Ising wheel of six spins with a mode that stretches one bond and shortens another

With Pauli matrices X, Y, Z, and no cut-off on the quanta, whose energy is the unit,
H = h + a†a + gV(a + a†), g = 0.5,
h = 0.25(X₁ + X₂ + X₃ + X₄ + X₅ + X₆) − 0.25(Z₁Z₂ + Z₁Z₃ + Z₁Z₄ + Z₁Z₅ + Z₁Z₆ + Z₂Z₃ + Z₂Z₆ + Z₃Z₄ + Z₄Z₅ + Z₅Z₆),
V = −Z₁Z₅ + Z₂Z₃.
Enclose the lowest energy E.

Bounds are rounded outwards (lower ones down, upper ones up). Gaps come from the printed numbers.

h has the lowest level −2.738. With |A|² = A†A, dropping |a + gV|² leaves h − 0.25V² ≥ −2.926, where
V² = 2 − 2Z₁Z₂Z₃Z₅.
The bound ignores the commutators
C = [h, V] = 0.5i(Y₁Z₅ + Z₁Y₅ − Y₂Z₃ − Z₂Y₃),
D = [V, C] = −X₁ − X₂ − X₃ − X₅,
C†C = 1 + 0.5(X₁X₅ + X₂X₃) − 0.5(Y₁Y₂Z₃Z₅ + Y₁Z₂Y₃Z₅ + Z₁Y₂Z₃Y₅ + Z₁Z₂Y₃Y₅).

Eigenstates have ⟨[H, Va]⟩ = ⟨(C − V)a − gV²⟩ = 0. Adding cg times this and its adjoint turns the square into |a + g(1 − c)V − gcC|², and leaves h − g²[(1 + c²)V² − c(1 − c)D + c²C†C]. Its lowest level, a lower bound on E for any c, is at least −2.870 at c = 0.15, −2.863 at 0.2, −2.862 at 0.25, −2.866 at 0.3 and −2.893 at 0.4 (near the best of eleven values tried, 20 ms in all). For c = 0.25 the operator is
h − 0.265625V² + 0.046875D − 0.015625C†C = −0.546875 + 0.203125(X₁ + X₂ + X₃ + X₅) + 0.25(X₄ + X₆) − 0.25(Z₁Z₂ + Z₁Z₃ + Z₁Z₄ + Z₁Z₅ + Z₁Z₆ + Z₂Z₃ + Z₂Z₆ + Z₃Z₄ + Z₄Z₅ + Z₅Z₆) − 0.0078125(X₁X₅ + X₂X₃) + 0.0078125(Y₁Y₂Z₃Z₅ + Y₁Z₂Y₃Z₅ + Z₁Y₂Z₃Y₅ + Z₁Z₂Y₃Y₅) + 0.53125Z₁Z₂Z₃Z₅.

The adiabatic bound works with the coordinate q = (a + a†)/2 instead. The zero-point energy of an oscillator of frequency κ gives a†a ≥ (1 − κ²)q² − (1 − κ)/2, and what is left can be minimized at each q. The lowest level of h + qV is concave in q, so it lies above its chords, and its slope is at most 2 in size. At q = −1.2, −1, …, 1.2 it is at least −3.72, −3.359, −3.045, −2.847, −2.768, −2.741, −2.738, −2.755, −2.8, −2.902, −3.103, −3.396, −3.737. With κ = 0.5 the worst piece is −2.738 − 0.085q + 0.75q² − 0.25, at q ≈ 0.057, so E ≥ −2.991. A finer and wider grid gives −2.965 at κ = 0.55, and a coherent state at q = 0 gives E ≤ −2.737.

Ritz gives −2.782 with 1 quantum, −2.7982 with 2, −2.80513 with 4 and −2.8054854 with 8. From below, E ≥ x if every 64×64 pivot Fₙ = h + n − x − (n + 1)g²VFₙ₊₁⁻¹V is positive, where a completed square shows Fₙ ≥ n/2 for large n. With that and Ritz at 16 quanta, E is in [−2.8054856, −2.8054855] (0.1 s). Relative to the shift from h's level (≈ 0.0675) the gaps are 179% (square), 84% (commutator) and 236% (adiabatic).

uncertified means | h | V² | D | C†C
lowest level at c = 0 | −2.58 | 1.37 | 2.24 | 1.12
at c = 0.25 | −2.61 | 1.27 | 2.11 | 1.09
Ritz state, with ⟨a†a⟩ ≈ 0.086 | −2.62 | 0.92 | 1.63 | 1.23

As g varies, with the lower bounds on the left:
g | square | commutator (c) | adiabatic (κ) | E | coherent state
0.125 | −2.744 | −2.742 (0.25) | −2.754 (0.97) | [−2.741, −2.740] | −2.737
0.25 | −2.765 | −2.755 (0.25) | −2.789 (0.9) | [−2.748, −2.747] | −2.737
0.375 | −2.813 | −2.785 (0.25) | −2.864 (0.75) | [−2.765, −2.764] | −2.737
0.5 | −2.926 | −2.862 (0.25) | −2.965 (0.55) | [−2.806, −2.805] | −2.737
0.75 | −3.712 | −3.632 (0.15) | −3.984 (0.1) | [−3.523, −3.522] | −3.510
1 | −5.323 | −5.286 (0.05) | −5.723 (0.05) | [−5.240, −5.239] | −5.237